The ²D terms of i⁵ with Coulomb repulsion in a trap: a test of Hund's first rule by pair counting

Five electrons occupy the 26 states of one l = 6 shell, without spin–orbit coupling. With n_λ the number of pairs of orbital angular momentum λ,
H = 100 n₀ + 52 n₁ + 40 n₂ + 17 n₃ + 11 n₄ − 4 n₅ − 6 n₆ − 16 n₇ − 14 n₈ − 20 n₉ − 11 n₁₀ − 12 n₁₁ + 32 n₁₂,
scaled and rounded from Coulomb repulsion between nodeless oscillator orbitals, less its monopole part. Bound E, the lowest of the 22 ²D terms, and compare it with the term that Hund's rules pick.

Bounds are rounded outwards (lower ones down, upper ones up), the certificate's collected terms down, and the distance to Hund's term up. Gaps and percentages come from the printed numbers.

Hund's term ⁶Z occurs once and contains the determinant with m = 6, 5, 4, 3, 2 up. That has n₅ ≈ 0.443, n₇ ≈ 1.36, n₉ = 49/17 and n₁₁ ≈ 5.31, so, from the unrounded numbers, E(⁶Z) ≈ −144.97.

Minimizing ⟨H⟩ over mean n_λ ≥ 0, under conditions that every state obeys, bounds E from below. Of the 10 pairs, spin 1/2 makes Y = n₁ + n₃ + n₅ + n₇ + n₉ + n₁₁ = S(S + 1)/2 + 3·5·3/8 = 6 triplets. L = 2 fixes X = 2 n₁ + 6 n₂ + 12 n₃ + 20 n₄ + 30 n₅ + 42 n₆ + 56 n₇ + 72 n₈ + 90 n₉ + 110 n₁₀ + 132 n₁₁ + 156 n₁₂ at 6 + 5·3·42 = 636. So E ≥ −153.5, at n₇ = 96/17, n₈ = 4 and n₉ = 6/17. The squares of the charge and spin multipoles of rank k ≤ 12 can't be negative: G_k = 5 + 2 Σ R_k n_λ ≥ 0 and G′_k = 15 + 2 (Σ_(λ odd) − 3 Σ_(λ even)) R_k n_λ ≥ 0, with the 6j symbol R_k = 13(−1)^λ{6 6 λ; 6 6 k}. With v particles unpaired (the seniority), the quasi-spin Casimir gives n₀ = (5 − v)(23 − v)/52. The levels divide into 2 with v = 3 and 20 with v = 5, so n₀ ≤ 10/13.

Each step imposes the violated condition that raises the bound most. Bounds come from the unrounded minima.
1. G₂ = 5 + (770 n₀ + 715 n₁ + 609 n₂ + 460 n₃ + 280 n₄ + 85 n₅ − 105 n₆ − 266 n₇ − 370 n₈ − 385 n₉ − 275 n₁₀ + 484 n₁₂)/385 is −3.10 there. Imposing G₂ ≥ 0 gives E ≥ −122.7, at n₆ ≈ 3.00, n₇ ≈ 4.66, n₈ ≈ 1.00 and n₁₁ ≈ 1.34. In its place, G₅ (which was −0.49) would give −151.5.
2. G₅ = 5 − (5236 n₀ + 3366 n₁ + 578 n₂ − 1700 n₃ − 2320 n₄ − 1107 n₅ + 903 n₆ + 1974 n₇ + 930 n₈ − 1375 n₉ − 1749 n₁₀ + 1936 n₁₁ − 484 n₁₂)/2618 is −0.895 there. Imposing G₅ ≥ 0 gives E ≥ −122.4, at n₆ ≈ 3.45, n₇ ≈ 4.10, n₈ ≈ 0.554, n₉ ≈ 0.697 and n₁₁ ≈ 1.21.
Now all 24 hold. For a certificate, subtract the conditions with rounded multipliers, collect terms, and give all 10 pairs the lowest coefficient:
H ≥ H − 10 G₂ − 0.29 G₅ + 5.2 (Y − 6) + 0.038 (X − 636)
≥ −106.818 + 80.580 n₀ + 39.077 n₁ + 24.473 n₂ + 10.519 n₃ + 4.230 n₄ + 0.009 n₅ − 1.577 n₆ − 1.545 n₇ − 1.551 n₈ − 1.533 n₉ + 0.129 n₁₀ − 1.570 n₁₁ + 25.302 n₁₂
≥ −106.818 − 10·1.577 ≥ −122.6. The unrounded certificate, which isn't printed, proves the stronger −122.4.

The best ²D vector in 1,075 determinants, with n_λ ≈ 0.01, 0.12, 0.19, 0.62, 0.65, 0.97, 0.95, 1.59, 1.19, 2.35, 1.01, 0.36, 0.01, gives E ≤ −81.4. Its excess of 41.2 over −122.6 comes from the certificate's terms (multiplier times value in the unrounded state), led by 10·1.41 for G₂ (34%), 12.096·0.622 for n₃ (18%), 26.05·0.186 for n₂ (12%), 40.654·0.117 for n₁ (12%) and 5.807·0.651 for n₄ (9%). The linear program (6 ms) leaves a gap of 64% of 63.6, that vector's distance to ⁶Z. For O cubic in the fermion operators, O†O + OO† ≥ 0 has no three-body part. These T1 and T2 conditions (0.3 s) raise the bound to −110.1 (gap 45%).
So 34.8 ≤ E − E(⁶Z) ≤ 63.6, with the lower bound from the run with T1 and T2, whose own certificate isn't printed. The ²D terms obey Hund's first rule, as is proved from step 1 on.

Lower and upper bounds on the lowest term of each of these types, measured from ⁶Z:
term | how many | linear program | + T1, T2 | at most
²S | 5 | 22.7 | 35.2 | 75.6
²P | 11 | 22.6 | 35.0 | 74.0
²D | 22 | 22.5 | 34.8 | 63.6
²F | 26 | 22.2 | 34.5 | 57.3
²G | 35 | 21.9 | 34.0 | 53.7
²H | 38 | 21.5 | 33.4 | 50.8
²I | 44 | 21.1 | 32.8 | 47.9
²K | 44 | 20.6 | 32.0 | 47.8
²L | 47 | 19.9 | 31.1 | 46.4